The one-dimensional exponential model of [Li–H–He]²⁺

Four electrons on a continuous line repel by w(r) = exp(−r/3), in atomic units. Fixed nuclei of charges 3, 1 and 2 at x = −2.5, 0 and 2.5 attract each with v(x) = −3 exp(−|x + 2.5|/3) − exp(−|x|/3) − 2 exp(−|x − 2.5|/3). E is the lowest singlet, and E′ the lowest triplet. Nuclear repulsion is not included.

Bounds, including those on v and orbital energies, are rounded outwards (lower ones down, upper ones up). Gaps come from the printed numbers.

Cutting the line at ±11 with Neumann conditions can only lower E, and v ≥ −0.225 outside. With one, two, three or four electrons out there, their repulsion dropped and the rest bounded as below, the energy is at least −7.713 − 0.225 = −7.938, −5.722 − 2 × 0.225 = −6.172, −3.191 − 3 × 0.225 = −3.866 or −4 × 0.225 = −0.900. So a lower bound for |x| < 11 holds on the whole line, up to −7.938.

At the nuclei, v(−2.5) = −3 − exp(−5/6) − 2 exp(−5/3) = −3.812, v(0) = −3 exp(−5/6) − 1 − 2 exp(−5/6) = −3.173 and v(2.5) = −3 exp(−5/3) − exp(−5/6) − 2 = −3.001. Inside the cuts, orbitals 1 to 5 have energies of at least −3.191, −2.776, −2.421, −1.985, −1.578. Dropping w gives E ≥ −2 × 3.191 − 2 × 2.776 = −11.934.

A preliminary trial state gives E ≤ −9.14. Bazley's inequality w ≥ P[P(w + c)⁻¹P]⁻¹P − c holds for any projection P and shift c > 0. If P keeps the orbital products with energy under the cutoff −9.14 + 6c, all others stay at or above −9.14, and a finite matrix gives the bound. Projected singly, the pairs in the orbitals (1,1,2,2), even or odd under exchange, would trade means for harmonic means:
pair | number | ⟨w⟩ | 1/⟨1/(w + 0.1)⟩ − 0.1
(1,1) even | 1 | 0.718 | 0.668
(1,2) odd | 3 | 0.496 − 0.077 ≈ 0.419 | 0.372
(1,2) even | 1 | 0.496 + 0.077 ≈ 0.573 | 0.477
(2,2) even | 1 | 0.587 | 0.480
First order is about −11.934 + 0.718 + 3 × 0.419 + 0.573 + 0.587 ≈ −8.799. The cutoff −8.54 keeps 109 singlets and gives −9.150. The best trial state's main configurations in the first eight orbitals have these uncertified weights.
orbitals | energy | in that matrix's lowest state | in the best trial state
(1,1,2,2) | −2 × 3.191 − 2 × 2.776 = −11.934 | 0.5625 | 0.5625
(1,1,2,3) | −2 × 3.191 − 2.776 − 2.421 = −11.579 | 0.2635 | 0.2630
(1,1,2,4) | −2 × 3.191 − 2.776 − 1.985 = −11.143 | 0.0726 | 0.0727
(1,2,2,3) | −3.191 − 2 × 2.776 − 2.421 = −11.164 | 0.0606 | 0.0597
(1,2,3,3) | −3.191 − 2.776 − 2 × 2.421 = −10.809 | 0.0083 | 0.0083
(1,1,2,5) | −2 × 3.191 − 2.776 − 1.578 = −10.736 | 0.0064 | 0.0063
(1,2,3,4) | −3.191 − 2.776 − 2.421 − 1.985 = −10.373 | 0.0059 | 0.0059
all others | – | 0.0202 | 0.0216

Rayleigh–Ritz with walls at ±11 gives upper bounds, and gaps are relative to w's effect, 2.79.
c | cutoff | Neumann states | lower | upper | gap | time
0.1 | −8.54 | 109 | −9.1495 | −9.1434 | 0.22% | 70 ms
0.3 | −7.34 | 323 | −9.1467 | −9.1439 | 0.10% | 0.13 s
0.5 | −6.14 | 804 | −9.1457 | −9.1441 | 0.057% | 0.38 s
So −9.1457 ≤ E ≤ −9.1441. Removing electrons in turn (the least spin is lowest, by Lieb–Mattis) leaves [Li–H–He]³⁺ in [−7.71201, −7.71160], costing 1.43209 to 1.43410, then [Li–H–He]⁴⁺ in [−5.72109, −5.72107], costing 1.99051 to 1.99094, then [Li–H–He]⁵⁺ in [−3.19034, −3.19033], costing 2.53073 to 2.53076.

The same method encloses the other state.
state | bound without w (inside the cuts) | main orbitals and weight | lower | upper | minus E
lowest triplet | −11.579 | (1,1,2,3), 75% | −8.9127 | −8.9113 | [0.2314, 0.2344]

Moving the three nuclei gives:
spacings | nuclear repulsion | that plus E | E′ − E
1.5, 1.5 | 5w(1.5) + 6w(3) = 5.2399 | [−5.4707, −5.4688] | [0.4403, 0.4451]
2, 2 | 5w(2) + 6w(4) = 4.1487 | [−5.7286, −5.7270] | [0.3350, 0.3392]
2.5, 2.5 | 5w(2.5) + 6w(5) = 3.30624 | [−5.8395, −5.8378] | [0.2314, 0.2344]
3, 3 | 5w(3) + 6w(6) = 2.6514 | [−5.8886, −5.8858] | [0.1494, 0.1547]
4, 4 | 5w(4) + 6w(8) = 1.7349 | [−5.9198, −5.9169] | [0.0591, 0.0662]
The total falls at each step outwards.